Random springs in a harmonic honeycomb lattice: the zero-point energy

Atoms of mass 1 on the infinite honeycomb lattice have one displacement x each. A site has 3 neighbours. A bond costs ½K(x_i − x_j)², with K = 1. Independently, with probability 1/2, each bond has its stiffness multiplied by 3.
Bound the quantum ground-state energy per atom, e, with ħ = 1.

Bounds and ranges, including those in percent, are rounded outwards (lower ends down, upper ends up). Gaps and other percentages come from the printed bounds.

Let ξ = 1 or 3 be the factor on a bond's stiffness, so that ξ_k = ⟨ξᵏ⟩ = 2, 5, 14, 41, 122. With D the force-constant matrix in mass-weighted coordinates, e = ½ tr √D per atom. This is 0.81782 to 0.81786 if every ξ = 1, and 1.41650 to 1.41657 if every ξ = 3. It is jointly concave in the ξ's and, as a trace norm, jointly convex in their square roots. By Jensen's inequality, the uniform crystal with ξ = 2 gives e ≤ 1.1567, and that with ξ = 1.866 ≤ ⟨√ξ⟩² gives e ≥ 1.1171. The latter is also the energy of two pure domains, up to rounding.

At most μ₀ = 1 mode per atom can have ω > 0. The moments μ_k = tr Dᵏ per atom are sums over closed walks on the springs. Staying on one has the weight K(1/m_i + 1/m_j), and stepping to another at the same atom ±K/m. Using one bond j times brings a factor ξ_j:
μ₁ = 3ξ₁ = 6
μ₂ = 6ξ₂ + 6ξ₁² = 54
μ₃ = 12ξ₃ + 36ξ₁ξ₂ + 6ξ₁³ = 576
μ₄ = 24ξ₄ + 96ξ₁ξ₃ + 54ξ₂² + 84ξ₁²ξ₂ = 6702
μ₅ = 48ξ₅ + 240ξ₁ξ₄ + 300ξ₂ξ₃ + 300ξ₁²ξ₃ + 330ξ₁ξ₂² + 60ξ₁³ξ₂ = 82236

Now 2e sums ω over the modes, and μ_k sums ω²ᵏ. By Hölder's inequality, e ≤ ½√(μ₀μ₁) ≤ 1.2248 and e ≥ ½√(μ₁³/μ₂) ≥ 1.0000. Polynomials that are nonnegative for ω ≥ 0 and have no odd power beyond ω, summed over the modes, do better:
(ω − 1.5)²(ω − 3.5)²(ω² + 10ω + 30.25) = ω⁶ − 34.25ω⁴ + 576.4375ω² − 1312.5ω + 833.765625 ≥ 0, so 2625e ≤ 833.765625μ₀ + 576.4375μ₁ − 34.25μ₂ + μ₃, or e ≤ 1.1501.
ω(ω − 3)⁴(ω³ + 12ω² + 52.2ω + 86.4) = ω⁸ − 37.8ω⁶ + 567ω⁴ − 5103ω² + 6998.4ω ≥ 0, so 13996.8e ≥ 5103μ₁ − 567μ₂ + 37.8μ₃ − μ₄, or e ≥ 1.0767.

Such polynomials with n double roots need the moments up to μ_2n, and the best roots are Gauss nodes. The moments are exact, from an expansion in the fluctuations of ξ with the listed number of terms.
n | μ_2n/μ_(2n−1) | terms | e ≥ | e ≤ | gap/upper bound | seconds from n − 1 to n
2 | 11.6 | 61 | 1.092 | 1.149 | 5.0% | 0.002
3 | 12.7 | 323 | 1.1160 | 1.1386 | 2.0% | 0.003
4 | 13.4 | 1607 | 1.1238 | 1.1354 | 1.0% | 0.007
5 | 13.8 | 7781 | 1.1274 | 1.1341 | 0.59% | 0.02
6 | 14.1 | 36848 | 1.1292 | 1.1335 | 0.38% | 0.1
8 | 14.6 | 790013 | 1.13091 | 1.13288 | 0.17% | 4
9 | 14.7 | 3619812 | 1.13133 | 1.13275 | 0.13% | 22
In all, 1.13133 ≤ e ≤ 1.13275.

The random mixture lies 1.2% to 1.4% above two pure domains. At other probabilities, with n = 8:
probability | μ₁ | μ₂ | e ≥ | e ≤ | excess over domains
0.1 | 3.6 | 19.44 | 0.88138 | 0.88345 | 0.4% to 0.7%
0.25 | 4.5 | 31.5 | 0.97698 | 0.97912 | 0.9% to 1.3%
0.75 | 7.5 | 79.5 | 1.27730 | 1.27894 | 0.8% to 1.0%
0.9 | 8.4 | 96.24 | 1.36124 | 1.36269 | 0.3% to 0.5%